LiH³⁺ along a magnetic field of 2.4e8 T

Nuclei of charges 3 and 1 are fixed on the z axis at −0.1 and 0.1, at distances r₁ and r₂ from the electron. In atomic units the nonrelativistic electron has H = ½(p + A)² − 500 − 3/r₁ − 1/r₂, with A = 500(−y, x, 0), so B = 1000, and the lowest Landau level is at 0. In the 3D continuum, enclose E, the lowest level with L_z = 0.

Bounds, including those on constants and percentages, are rounded outwards (lower ones down, upper ones up), as are the least and greatest depths. Gaps and percentages come from the printed numbers.

A share 0.17 of p²/2 holds the united charge's level n = 1 at −8/0.17, and lowers the Landau level by 500(1 − √0.83) ≈ 44.5, so E ≥ −91.6.

The Landau level n costs 1000n. Let Vₙ(z) be the attraction's element between levels 0 and n. A unit charge at the origin has V₀ = √500·g, with ζ = √500·|z| and g = √π exp(ζ²) erfc ζ. That peaks at √(500π) ≤ 39.7, where (Vₙ/V₀)² = 1/4, 9/64 and 25/256 for n = 1, 2, 3, and falls as 1/|z| − 0.001/|z|³. On n ≥ 1, a computed matrix norm gives 1/r ≤ 1.61n√B, so the attraction uses at most 4·1.61/√1000 ≤ 0.21 of those levels' cost. Completing the square on them puts E between the lowest levels of the 1D wells V₀ (of all the nuclei) and
  W = V₀ + Y/0.79,  Y = Σ Vₙχₙ over all n ≥ 1.
Freezing z gives χₙ = Vₙ/(1000n), and Schur's test allows the smoothed χₙ = (1000n + ½p_z²)⁻¹Vₙ. The table's Y is summed from unrounded Vₙ.
z | axial attraction | V₀ | V₁ | V₂ | frozen Y | smoothed Y
−0.1 | ∞ | 124 | 59.6 | 45 | 6.2 | 3.2
0 | 40.0 | 36.8 | 2.57 | 0.44 | 0.0067 | 0.010
0.1 | ∞ | 54.3 | 20.1 | 15 | 0.70 | 0.36
0.11 | 114 | 45.3 | 12.5 | 7.8 | 0.21 | 0.16
0.12 | 63.6 | 38.9 | 8.11 | 4.2 | 0.079 | 0.080
0.14 | 37.5 | 30.5 | 3.81 | 1.4 | 0.016 | 0.021
0.18 | 23.2 | 21.7 | 1.18 | 0.24 | 0.0014 | 0.0022
0.3 | 12.5 | 12.3 | 0.154 | 0.0076 | 2.4e-5 | 2.7e-5
0.9 | 4.25 | 4.25 | 0.00492 | 1.8e-5 | 2.4e-8 | 2.4e-8

The nodes of u″ = −q²u, q² = 2(depth + ε), count the levels below ε. Take ε = −51.6 with the frozen W's greatest depth in each step, and ε = −33.9 with V₀'s least. Start from u′/u = 7.50 and 8.23, for the depths 23.5 and 0 further left, and carry q and u′/u unrounded.
z | greatest | q | final u′/u | least | q | final u′/u
−0.24 to −0.18 | 36.9 | 5.42i | 6.41 | 23.3 | 4.60i | 6.39
−0.18 to −0.15 | 51.4 | 0.632i | 5.39 | 36.7 | 2.37 | 5.22
−0.15 to −0.13 | 68.7 | 5.85 | 4.24 | 51.1 | 5.87 | 4.10
−0.13 to −0.117 | 87 | 8.41 | 3.14 | 68.1 | 8.27 | 3.05
−0.117 to −0.106 | 112 | 11.0 | 1.75 | 85.6 | 10.2 | 1.84
−0.106 to −0.096 | 132 | 12.7 | 0.129 | 107 | 12.1 | 0.365
−0.096 to −0.085 | 118 | 11.5 | −1.34 | 89.7 | 10.6 | −0.865
−0.085 to −0.07 | 91.3 | 8.91 | −2.59 | 69.5 | 8.44 | −1.96
−0.07 to −0.05 | 70.1 | 6.08 | −3.51 | 53.5 | 6.26 | −2.87
−0.05 to −0.03 | 53.8 | 2.10 | −3.87 | 44.2 | 4.54 | −3.48
−0.03 to 0.02 | 44.4 | 3.79i | −3.91 | 34.6 | 1.18 | −4.30
0.02 to 0.09 | 47.1 | 3.00i | −4.51 | 34.2 | 0.775 | −6.21
0.09 to 0.14 | 55.2 | 2.68 | −6.30 | 30.4 | 2.65i | −8.47
Beyond 0.14 the depths 30.5 and 0 add a node if u′/u < −6.50 and −8.23. With 0 and 1 nodes, −51.6 ≤ E ≤ −33.9.

With fine steps, and χ₁ to χ_N smoothed and used in the trial f(z)(|0⟩ + Σχₙ|n⟩):
N | lower | upper | gap/binding | seconds
0 | −42.64 | −42.03 | 1.4% | 0.4
1 | −42.54 | −42.27 | 0.64% | 0.4
3 | −42.51 | −42.34 | 0.40% | 0.4
10 | −42.50 | −42.36 | 0.33% | 0.4
40 | −42.49 | −42.37 | 0.28% | 0.4
Relative gaps use the electron's binding energy at the best upper bound, 42.37, or about 1150 eV. The adiabatic approximation, which keeps V₀ alone, has its level between −42.05 and −42.03. So the fine steps account for a gap of at most 0.048%, and that approximation misses between 0.75% and 1.1% of the binding. The binding energy is overstated 2.2 times by the shared kinetic energy.

The adiabatic state has ⟨V₀⟩ ≈ 52.7, ⟨z⟩ ≈ −0.074 and √⟨z²⟩ ≈ 0.139 (uncertified), and rms distance from the axis √(2/1000) ≈ 0.0447.

At spacing R the nuclei repel with 3/R:
R | E from | to | total from | to
0.05 | −50.5 | −50.3 | 9.5 | 9.7
0.1 | −47.6 | −47.3 | −17.6 | −17.3
0.15 | −44.8 | −44.5 | −24.8 | −24.5
0.2 | −42.5 | −42.3 | −27.5 | −27.3
0.3 | −39.7 | −39.5 | −29.7 | −29.5
0.4 | −38.3 | −38.1 | −30.8 | −30.6
0.8 | −36.7 | −36.5 | −33.0 | −32.7
These points don't bracket a minimum. A lone Li²⁺ with L_z = 0 has its lowest level between −35.4 and −35.2, below every total here.